Order of two Bloch levels at M in a simple cubic lattice with space group Pm3̄m

A particle in the infinite continuum has H = −∇² + V, with

V = −0.3 C₁ − 0.2 C₂
C₁ = cos x + cos y + cos z
C₂ = cos(x + y) + cos(x − y) + cyclic

Lengths are in units of a/2π and energies of (2πħ/a)²/2m, for a cube of side a. Reciprocal vectors G = (h, j, l) have integer entries, and |G|² = h² + j² + l².

At Bloch vector k = (1/2, 1/2, 0), sector A is even under (x, y, z) → (−y, −x, z), and odd under (−x, y, −z) and (−x, y, z). Sector B is even under (−x, y, z) and (x, y, −z), and odd under (x, −y, z). Bound their lowest levels, E_A and E_B, and Δ = E_B − E_A. “+ cyclic” adds the two images, under x → y → z → x, of all the terms before it in its sum.

Bounds are rounded outwards (lower ones down, upper ones up), and each term in a sum's upper bound is rounded up. Percentages and bounds on Δ come from the printed numbers.

Term by term, V ≥ v = −(0.3×3 + 0.2×6) = −2.1.

Sector A has symmetrized waves of kinetic energy 0.5, 1.5, 2.5, …, of which five are needed.

function | kinetic energy t | mean square
f₁ = sin(x/2) sin(y/2) | 0.5 | 1/4
f₂ = sin(x/2) sin(y/2) cos z | 1.5 | 1/8
f₃ = sin(3x/2) sin(y/2) + sin(x/2) sin(3y/2) | 2.5 | 1/2
f₄ = sin(3x/2) sin(y/2) cos z + sin(x/2) sin(3y/2) cos z | 3.5 | 1/4
f₅ = sin(3x/2) sin(3y/2) | 4.5 | 1/4

C₁f₁ = −f₁ + f₂ + (1/2) f₃
C₂f₁ = (1/2) f₁ − 2 f₂ − (1/2) f₃ + f₄ + (1/2) f₅
Vf₁ = 0.2 f₁ + 0.1 f₂ − 0.05 f₃ − 0.2 f₄ − 0.1 f₅

So f₁ has energy θ = 0.5 + 0.2 = 0.7, and squared couplings (after normalization) w₂ = 0.1²/2 = 0.005, w₃ = 0.05²×2 = 0.005, w₄ = 0.2² = 0.04 and w₅ = 0.1² = 0.01. W = V − v is nonnegative with mean 2.3 in f₁, so Cauchy–Schwarz gives W ≥ |Wf₁⟩⟨Wf₁|/⟨f₁, Wf₁⟩ (Aronszajn). This rank-one term lifts the lowest level of −∇² + v from −1.6 to at least E, for any E between that and the next level, −0.6, at which Σ w/(t + v − E) ≤ 2.3²/(E + 1.6) − 2.3. At E = −0.61 the left side is 0.005/0.01 + 0.005/1.01 + 0.04/2.01 + 0.01/3.01 ≤ 0.500 + 0.005 + 0.020 + 0.004 = 0.529 and the right is at least 3.043, so E_A ≥ −0.61. V averages 0.05 in f₄, so f₁ + u f₄ has energy (0.7 − 0.4 u + 3.55 u²)/(1 + u²), and u = 0.07 gives E_A ≤ 0.69.

Sector B starts at t = 0.5, 1.5, 2.5, …, of which seven are needed.

function | t | mean square
g₁ = cos(x/2) sin(y/2) | 0.5 | 1/4
g₂ = cos(x/2) sin(y/2) cos z | 1.5 | 1/8
g₃ = cos(3x/2) sin(y/2) | 2.5 | 1/4
g₄ = cos(x/2) sin(3y/2) | 2.5 | 1/4
g₅ = cos(3x/2) sin(y/2) cos z | 3.5 | 1/8
g₆ = cos(x/2) sin(3y/2) cos z | 3.5 | 1/8
g₇ = cos(3x/2) sin(3y/2) | 4.5 | 1/4

C₁g₁ = g₂ + (1/2) g₃ + (1/2) g₄
C₂g₁ = −(1/2) g₁ − (1/2) g₃ + (1/2) g₄ + g₅ + g₆ + (1/2) g₇
Vg₁ = 0.1 g₁ − 0.3 g₂ − 0.05 g₃ − 0.25 g₄ − 0.2 g₅ − 0.2 g₆ − 0.1 g₇

Here θ = 0.5 + 0.1 = 0.6, and w₂ = 0.3²/2 = 0.045, w₃ = 0.05² = 0.0025, w₄ = 0.25² = 0.0625, w₅ = 0.2²/2 = 0.02, w₆ = 0.2²/2 = 0.02 and w₇ = 0.1² = 0.01. Now W has mean 2.2, and E = −0.62 lies between −1.6 and −0.6. The sum is 0.045/0.02 + 0.065/1.02 + 0.04/2.02 + 0.01/3.02 ≤ 2.250 + 0.064 + 0.020 + 0.004 = 2.338, against 2.2²/0.98 − 2.2 ≥ 2.738, so E_B ≥ −0.62. V averages 0.1 in g₂, so g₁ + u g₂ has energy (0.6 − 0.3 u + 0.8 u²)/(1 + 0.5 u²), and u = 0.29 gives E_B ≤ 0.56.

So far −1.31 ≤ Δ ≤ 1.17, which leaves the order open. Now let P project on a sector's n functions of least kinetic energy, listed above or not. Ritz's upper bound ignores the rest. Schur's lower bound keeps the couplings to them, but lowers V to −2.1 among them. Aronszajn's lowers W = V + 2.1 ≥ 0 to WP(PWP)⁻¹PW, and also bounds the second level, which Temple's inequality needs.

sector | n | Ritz (upper) | Schur | Aronszajn | Temple | (upper − best lower)/splitting | time
A | 1 | 0.70 | −0.61 | −0.61 | no bound | 648% | 5 ms
A | 3 | 0.694 | 0.634 | 0.636 | 0.624 | 29% | 4 ms
A | 7 | 0.67568 | 0.67549 | 0.67549 | 0.67471 | 0.094% | 4 ms
A | 16 | 0.6755429 | 0.6755405 | 0.6755406 | 0.6755198 | 0.0011% | 5 ms
B | 1 | 0.60 | −0.64 | −0.62 | no bound | 604% | 4 ms
B | 4 | 0.512 | 0.411 | 0.423 | 0.379 | 44% | 4 ms
B | 9 | 0.4754 | 0.4726 | 0.4728 | 0.4648 | 1.3% | 4 ms
B | 21 | 0.473427 | 0.473382 | 0.473384 | 0.473080 | 0.021% | 4 ms
B | 52 | 0.47339038 | 0.47339035 | 0.47339035 | 0.47338999 | 1.5×10⁻⁵% | 7 ms

Hence −0.20215255 ≤ Δ ≤ −0.20215022, and B is lower. Among all the levels at this k (uncertified), E_A is band 4 and E_B is shared by bands 2 and 3.

First-order perturbation theory gives Δ = −0.1. Second order gives 0.7 − 0.005/1 − 0.005/2 − 0.04/3 − 0.01/4 ≈ 0.67667 for A, which is provably too high, by about 0.56% of |Δ|. For B it gives 0.6 − 0.045/1 − 0.065/2 − 0.04/3 − 0.01/4 ≈ 0.50667, which is provably too high, by about 16% of |Δ|.

Against E_B ≈ 0.473390, at n = 9 the Ritz value, 0.475348, is 0.001958 too high and the Schur bound, 0.472686, is 0.000704 too low. The omitted part of the state has mean kinetic energy 7.0 and mean potential −0.6 (uncertified), where the bound assumes −2.1. Giving every omitted function the least of their kinetic energies, 6.5, makes the Schur bound 0.472367, which multiplies its error by 1.5.